From DQ towards DQG, one inequality at a time: BeS⁺ at 2.7 Å, (5e, 7o)

The bond is stretched from 1.87 to 2.7 Å. H is the Coulomb Hamiltonian of 5 electrons in the 7 natural orbitals of a ²B₁ CASSCF/def2-SVP solution, with 7 inner orbitals (5 a₁, 1 b₁, 1 b₂) kept full. This finite model is defined by its integrals in double precision, and its lower bounds say nothing about the continuum.

Orbitals (C2v labels; main atomic weights; outer means beyond the valence shells):
1 (b₂): S 3pπ
2 (a₁): σ; S 3p 48%, Be 2s 46%
3 (b₁): S 3pπ
4 (a₁): σ*; Be 2s 49%, S 3p 49%
5 (b₂): outer S dπ
6 (a₁): outer S d
7 (b₁): outer π

The determinant Φ with occupations |2210000⟩ and unpaired spins up lies at −411.6049 hartree. E is H's lowest doublet eigenvalue, in millihartree (mEh) from there, and −E will be called the correlation energy. Starting from the DQ lower bound, how much does each short violated inequality of type G buy?

Energy bounds are rounded outwards (lower ones down, upper ones up). The gaps and percentages that follow come from the printed numbers.

⟨H⟩ is linear in the one- and two-electron density matrices (the moments), so its minimum under conditions that every state obeys is a lower bound, here certified in interval arithmetic. The minimizing moments are called the optimum. With annihilators a, occupations n = a†a and their total N, ⟨B†B⟩ ≥ 0 for any linear combination B of monomials aa (D), a†a† (Q) or a†a (G). With S_z = S = 1/2, the sum rules are ⟨X(N↑ − 3)⟩ = ⟨X(N↓ − 2)⟩ = ⟨XS₊⟩ = 0 for X = 1 or a†a.

Full CI (124 ²B₁ functions) gives a state Ψ with the leading weights |2210000⟩ 0.851, |2012000⟩ 0.099, |2111000⟩ 0.035, |0210020⟩ 0.0026, |1111100⟩ 0.0025, |1110110⟩ 0.0018 and occupations 1.982, 1.757, 0.997, 0.241, 0.011, 0.009, 0.004. Another doublet lies only about 11 mEh higher, so an optimum may resemble a mixture of states more than Ψ. Ψ proves E ≤ −67.86 and is numerically exact, so a lower bound's gap to that is its own slack. DQ gives E ≥ −167.9, a gap of 147% of the correlation energy, and DQG gives E ≥ −73.71 (8.6%, in 0.4 s). Each step below finds a few monomials that expose a violation in the last optimum, imposes the condition on all their combinations (a small block of its matrix), and minimizes again. Progress is given as a share of the way from DQ to DQG. Moments are uncertified, and those of the DQ optimum include the occupations 1.811, 1.749, 1.036, 0.269, 0.071, 0.028, 0.035.

Step 1. The optimum violates G on orbital 1 [S 3pπ]. For B = a†₁↑a₁↓, B†B = (1−n₁↑)n₁↓ = n₁↓ − n₁↑n₁↓ has the mean 0.003 in Ψ, but −0.040 in that optimum. Then E ≥ −167.3, up by 0.6, and 0.6% of the way.

Step 2. The optimum violates G on orbitals 2 [σ], 3 [S 3pπ], 4 [σ*] and 7 [outer π]. Take B₁ = a†₄↓a₂↓, B₂ = a†₂↑a₄↑ and B₃ = a†₃↑a₇↑.
rounded mean of | Ψ | after step 1
B₁†B₁ = n₂↓(1−n₄↓) = n₂↓ − n₂↓n₄↓ | 0.866 | 0.856
B₂†B₂ = (1−n₂↑)n₄↑ = n₄↑ − n₂↑n₄↑ | 0.108 | 0.107
B₃†B₃ = (1−n₃↑)n₇↑ = n₇↑ − n₃↑n₇↑ | 0.003 | 0.030
B₁†B₂ = a†₂↓a₄↓a†₂↑a₄↑ = a†₂↑a†₂↓a₄↓a₄↑ | −0.293 | −0.319
B₁†B₃ = a†₂↓a₄↓a†₃↑a₇↑ = a†₂↓a†₃↑a₇↑a₄↓ | 0.027 | 0.150
B₂†B₃ = a†₄↑a₂↑a†₃↑a₇↑ = −a†₃↑a†₄↑a₇↑a₂↑ | −0.010 | 0.014
For B = B₁ + 2B₂ − 2B₃, the last column gives ⟨B†B⟩ = 0.856 + 4×0.107 + 4×0.030 − 4×0.319 − 4×0.150 − 8×0.014 = −0.584, against 0.110 in Ψ. Then E ≥ −163.7, up by 3.6, and 4.5% of the way.

Step 3. The optimum violates G on orbitals 2 [σ], 3 [S 3pπ], 4 [σ*] and 7 [outer π]. Take B₁ = a†₄↑a₂↑, B₂ = a†₂↓a₄↓ and B₃ = a†₃↑a₇↑.
rounded mean of | Ψ | after step 2
B₁†B₁ = n₂↑(1−n₄↑) = n₂↑ − n₂↑n₄↑ | 0.866 | 0.831
B₂†B₂ = (1−n₂↓)n₄↓ = n₄↓ − n₂↓n₄↓ | 0.108 | 0.135
B₃†B₃ = (1−n₃↑)n₇↑ = n₇↑ − n₃↑n₇↑ | 0.003 | 0.027
B₁†B₂ = a†₂↑a₄↑a†₂↓a₄↓ = a†₂↑a†₂↓a₄↓a₄↑ | −0.293 | −0.289
B₁†B₃ = a†₂↑a₄↑a†₃↑a₇↑ = a†₂↑a†₃↑a₇↑a₄↑ | 0.021 | 0.158
B₂†B₃ = a†₄↓a₂↓a†₃↑a₇↑ = −a†₃↑a†₄↓a₇↑a₂↓ | −0.008 | 0.024
For B = B₁ + 2B₂ − 2B₃, the last column gives ⟨B†B⟩ = 0.831 + 4×0.135 + 4×0.027 − 4×0.289 − 4×0.158 − 8×0.024 = −0.501, against 0.118 in Ψ. Then E ≥ −159.3, up by 4.4, and 9.1% of the way.

Step 4. The optimum violates G on orbitals 3 [S 3pπ] and 4 [σ*]. For B = a†₄↑a₃↓, B†B = n₃↓(1−n₄↑) = n₃↓ − n₃↓n₄↑ has the rounded mean 0.000 in Ψ, but −0.031 in that optimum. Then E ≥ −159.2, up by 0.1, and 9.2% of the way.

Step 5. The optimum violates G on orbitals 2 [σ], 3 [S 3pπ] and 4 [σ*]. Take B₁ = a†₂↑a₃↓ and B₂ = a†₄↑a₃↓.
rounded mean of | Ψ | after step 4
B₁†B₁ = (1−n₂↑)n₃↓ = n₃↓ − n₂↑n₃↓ | 0.000 | 0.006
B₂†B₂ = n₃↓(1−n₄↑) = n₃↓ − n₃↓n₄↑ | 0.000 | 0.000
B₁†B₂ = −n₃↓a†₄↑a₂↑ | 0.000 | −0.038
In the last column B₂ has a mean square of about zero, which by Cauchy–Schwarz leaves no room for such a cross term. For B = B₁ + B₂, ⟨B†B⟩ = 0.006 + 0.000 − 2×0.038 = −0.070, against 0.000 in Ψ. Then E ≥ −158.8, up by 0.4, and 9.7% of the way.

Step 6. The optimum violates G on orbitals 1 [S 3pπ], 2 [σ], 4 [σ*] and 5 [outer S dπ]. Take B₁ = a†₄↑a₂↑, B₂ = a†₂↓a₄↓ and B₃ = a†₁↓a₅↓.
rounded mean of | Ψ | after step 5
B₁†B₁ = n₂↑(1−n₄↑) = n₂↑ − n₂↑n₄↑ | 0.866 | 0.839
B₂†B₂ = (1−n₂↓)n₄↓ = n₄↓ − n₂↓n₄↓ | 0.108 | 0.135
B₃†B₃ = (1−n₁↓)n₅↓ = n₅↓ − n₁↓n₅↓ | 0.005 | 0.031
B₁†B₂ = a†₂↑a₄↑a†₂↓a₄↓ = a†₂↑a†₂↓a₄↓a₄↑ | −0.293 | −0.267
B₁†B₃ = a†₂↑a₄↑a†₁↓a₅↓ = −a†₁↓a†₂↑a₅↓a₄↑ | 0.028 | 0.148
B₂†B₃ = a†₄↓a₂↓a†₁↓a₅↓ = −a†₁↓a†₄↓a₅↓a₂↓ | −0.011 | 0.011
For B = B₁ + 2B₂ − 3B₃, the last column gives ⟨B†B⟩ = 0.839 + 4×0.135 + 9×0.031 − 4×0.267 − 6×0.148 − 12×0.011 = −0.430, against 0.135 in Ψ. Then E ≥ −158.0, up by 0.8, and 11% of the way.

Step 7. The optimum violates G on orbitals 2 [σ], 3 [S 3pπ] and 4 [σ*]. Take B₁ = a†₂↑a₃↑ and B₂ = a†₄↓a₃↓.
rounded mean of | Ψ | after step 6
B₁†B₁ = (1−n₂↑)n₃↑ = n₃↑ − n₂↑n₃↑ | 0.109 | 0.079
B₂†B₂ = n₃↓(1−n₄↓) = n₃↓ − n₃↓n₄↓ | 0.024 | 0.022
B₁†B₂ = a†₃↑a₂↑a†₄↓a₃↓ = a†₃↑a†₄↓a₃↓a₂↑ | 0.049 | 0.072
In the last column the cross term's size exceeds the Cauchy–Schwarz limit √(0.079×0.022) = 0.042. For B = B₁ − B₂, ⟨B†B⟩ = 0.079 + 0.022 − 2×0.072 = −0.043, against 0.035 in Ψ. Then E ≥ −157.9, up by 0.1, and 11% of the way.

Step 8. The optimum violates G on orbitals 2 [σ], 3 [S 3pπ], 4 [σ*] and 7 [outer π]. Take B₁ = a†₄↑a₃↓ and B₂ = a†₂↑a₇↓.
rounded mean of | Ψ | after step 7
B₁†B₁ = n₃↓(1−n₄↑) = n₃↓ − n₃↓n₄↑ | 0.000 | 0.023
B₂†B₂ = (1−n₂↑)n₇↓ = n₇↓ − n₂↑n₇↓ | 0.000 | 0.000
B₁†B₂ = a†₃↓a₄↑a†₂↑a₇↓ = −a†₂↑a†₃↓a₇↓a₄↑ | 0.000 | −0.025
In the last column B₂ has a mean square of about zero, which by Cauchy–Schwarz leaves no room for such a cross term. For B = B₁ + B₂, ⟨B†B⟩ = 0.023 + 0.000 − 2×0.025 = −0.027, against 0.000 in Ψ. Then E ≥ −157.3, up by 0.6, and 11% of the way.

Step 9. The optimum violates G on orbitals 5 [outer S dπ] and 6 [outer S d]. Take B₁ = a†₆↑a₅↑ and B₂ = a†₅↓a₆↓.
rounded mean of | Ψ | after step 8
B₁†B₁ = n₅↑(1−n₆↑) = n₅↑ − n₅↑n₆↑ | 0.005 | 0.014
B₂†B₂ = (1−n₅↓)n₆↓ = n₆↓ − n₅↓n₆↓ | 0.004 | 0.002
B₁†B₂ = a†₅↑a₆↑a†₅↓a₆↓ = a†₅↑a†₅↓a₆↓a₆↑ | 0.003 | 0.023
In the last column the cross term's size exceeds the Cauchy–Schwarz limit √(0.014×0.002) = 0.005. For B = B₁ − B₂, ⟨B†B⟩ = 0.014 + 0.002 − 2×0.023 = −0.030, against 0.003 in Ψ. Then E ≥ −154.2, up by 3.1, and 15% of the way.

Step 10. The optimum violates G on orbitals 1 [S 3pπ] and 2 [σ]. Take B₁ = a†₁↑a₂↑ and B₂ = a†₂↓a₁↓.
rounded mean of | Ψ | after step 9
B₁†B₁ = (1−n₁↑)n₂↑ = n₂↑ − n₁↑n₂↑ | 0.007 | 0.009
B₂†B₂ = n₁↓(1−n₂↓) = n₁↓ − n₁↓n₂↓ | 0.132 | 0.006
B₁†B₂ = a†₂↑a₁↑a†₂↓a₁↓ = a†₂↑a†₂↓a₁↓a₁↑ | 0.009 | 0.027
In the last column the cross term's size exceeds the Cauchy–Schwarz limit √(0.009×0.006) = 0.007. For B = B₁ − B₂, ⟨B†B⟩ = 0.009 + 0.006 − 2×0.027 = −0.039, against 0.121 in Ψ. Then E ≥ −154.1, up by 0.1, and 15% of the way.

Some later steps, taken in the same way:
step | type | the block's lowest eigenvalue | E ≥ | of the way | gap over −E
15 | G | −0.023 | −148.4 | 21% | 119%
20 | G | −0.016 | −147.5 | 22% | 117%
30 | G | −0.014 | −145.9 | 23% | 115%
40 | G | −0.0089 | −142.4 | 27% | 110%

At step 10, withdrawing the block of step 1, 2, 3, 4, 5, 6, 7, 8, 9 or 10 would cost under 0.1, 3.1, 3.9, under 0.1, 0.1, 1.0, under 0.1, 0.7, 3.2 or 0.1 mEh. After step 40, the whole matrix still has an eigenvalue of −0.27 in G.